An electron in a layer with a Coulomb-like wall potential and an electric field: local-energy bounds

In effective atomic units, H = −½ d²/dz² + 1/z + 5z acts in the 1D continuum region 0 < z < 1, with ψ = 0 on both walls. The electric force is 5, towards the left wall. Bound E, the lowest level, from both sides.

Bounds, including intermediate ones, are rounded outwards (lower ones down, upper ones up). Gaps and shortfalls come from the printed numbers.

Since 1/z + 5z ≥ 4.46, and the lowest level without it is at least 4.934, E ≥ 9.394.

Put z = x and write ψ = f(x). On 0 < x < 1,
  Hf = [−x f″ + (2 + 10x²)f]/(2x).
The boundary conditions are f(0) = 0 and f(1) = 0. If f > 0 inside, E lies between the extremes of the local energy e = Hf/f (Barta). For e to stay finite, f needs f″(0) = 2f′(0) and f″(1) = 0.

Degree 4 allows:
  f = x(1 − x)(3 + 6x − 5x²) = 3x + 3x² − 11x³ + 5x⁴,
  f′ = 3 + 6x − 33x² + 20x³,
  f″ = 6 − 66x + 60x²,
  2x·Hf = 72x² − 52x³ + 40x⁴ − 110x⁵ + 50x⁶,
  e = (36 + 10x + 30x² − 25x³)/(3 + 6x − 5x²).
Expand both polynomials in x^j(1 − x)^(3 − j):
j | numerator | denominator | ratio
0 | 36 | 3 | 12.00
1 | 118 | 15 | 7.87
2 | 158 | 16 | 9.88
3 | 51 | 4 | 12.75
The denominators are positive, so f has no other zero and e is a weighted mean of the ratios. Rows 1 and 3, rounded outwards, prove 7.86 ≤ E ≤ 12.75. Subdivision sharpens that to 9.37 ≤ E ≤ 12.75, with e least near x = 0.37.

Degree 9 does better:
  f = x(1 − x)(58 + 116x − 55x² − 132x³ + 62x⁴ + 68x⁵ − 61x⁶ + 14x⁷) = 58x + 58x² − 171x³ − 77x⁴ + 194x⁵ + 6x⁶ − 129x⁷ + 75x⁸ − 14x⁹,
  f′ = 58 + 116x − 513x² − 308x³ + 970x⁴ + 36x⁵ − 903x⁶ + 600x⁷ − 126x⁸,
  f″ = 116 − 1026x − 924x² + 3880x³ + 180x⁴ − 5418x⁵ + 4200x⁶ − 1008x⁷,
  2x·Hf = 1142x² + 1162x³ − 3454x⁴ − 1502x⁵ + 4660x⁶ − 2518x⁷ + 1218x⁸ − 1318x⁹ + 750x¹⁰ − 140x¹¹,
  e = (571 + 1152x − 575x² − 1326x³ + 1004x⁴ − 255x⁵ + 354x⁶ − 305x⁷ + 70x⁸)/(58 + 116x − 55x² − 132x³ + 62x⁴ + 68x⁵ − 61x⁶ + 14x⁷).
Expand both polynomials in x^j(1 − x)^(8 − j):
j | numerator | denominator | ratio
0 | 571 | 58 | 9.8448
1 | 5720 | 580 | 9.8621
2 | 23477 | 2381 | 9.8601
3 | 51392 | 5222 | 9.8414
4 | 66039 | 6697 | 9.8610
5 | 51297 | 5204 | 9.8572
6 | 23908 | 2430 | 9.8387
7 | 6206 | 630 | 9.8508
8 | 690 | 70 | 9.8571
Rows 6 and 1, rounded outwards, prove 9.8386 ≤ E ≤ 9.8621. Subdivision sharpens that to 9.8448 ≤ E ≤ 9.8572, with e least at x = 0.

The next level is Δ ≈ 15.5 higher. Polynomials fitted to flatten e about a numerical solution's energy, checked exactly, give:
degree | lower | upper | gap/Δ | seconds
6 | 9.61 | 10.11 | 0.032 | 0.008
8 | 9.838 | 9.866 | 0.0018 | 0.01
10 | 9.85236 | 9.85298 | 4.0e-5 | 0.01
12 | 9.8526697 | 9.8526743 | 3.0e-7 | 0.02

At E ≈ 9.853 the eigenfunction's series begins x + x² − 2.95x³ − 1.30x⁴ + 3.28x⁵, and f/58 begins x + x² − 2.95x³ − 1.33x⁴ + 3.34x⁵. The printed f of degree 9 has ⟨z⟩ ≈ 0.5055, against 0.5056 for the eigenfunction (both uncertified). Its bounds are 8.0e-4 Δ apart, while its mean energy is only 1.0e-8 Δ above E (from unrounded values). The comparison bound falls short of the best upper bound by 0.030 Δ (potential's minimum).

The lowest level of H + gz is concave in g, with slope ⟨z⟩. Local-energy bounds put it above 9.903209 at g = 0.1, above 9.802094 at g = −0.1 and below 9.852672 at g = 0. The two chords give 0.50537 ≤ ⟨z⟩ ≤ 0.50578.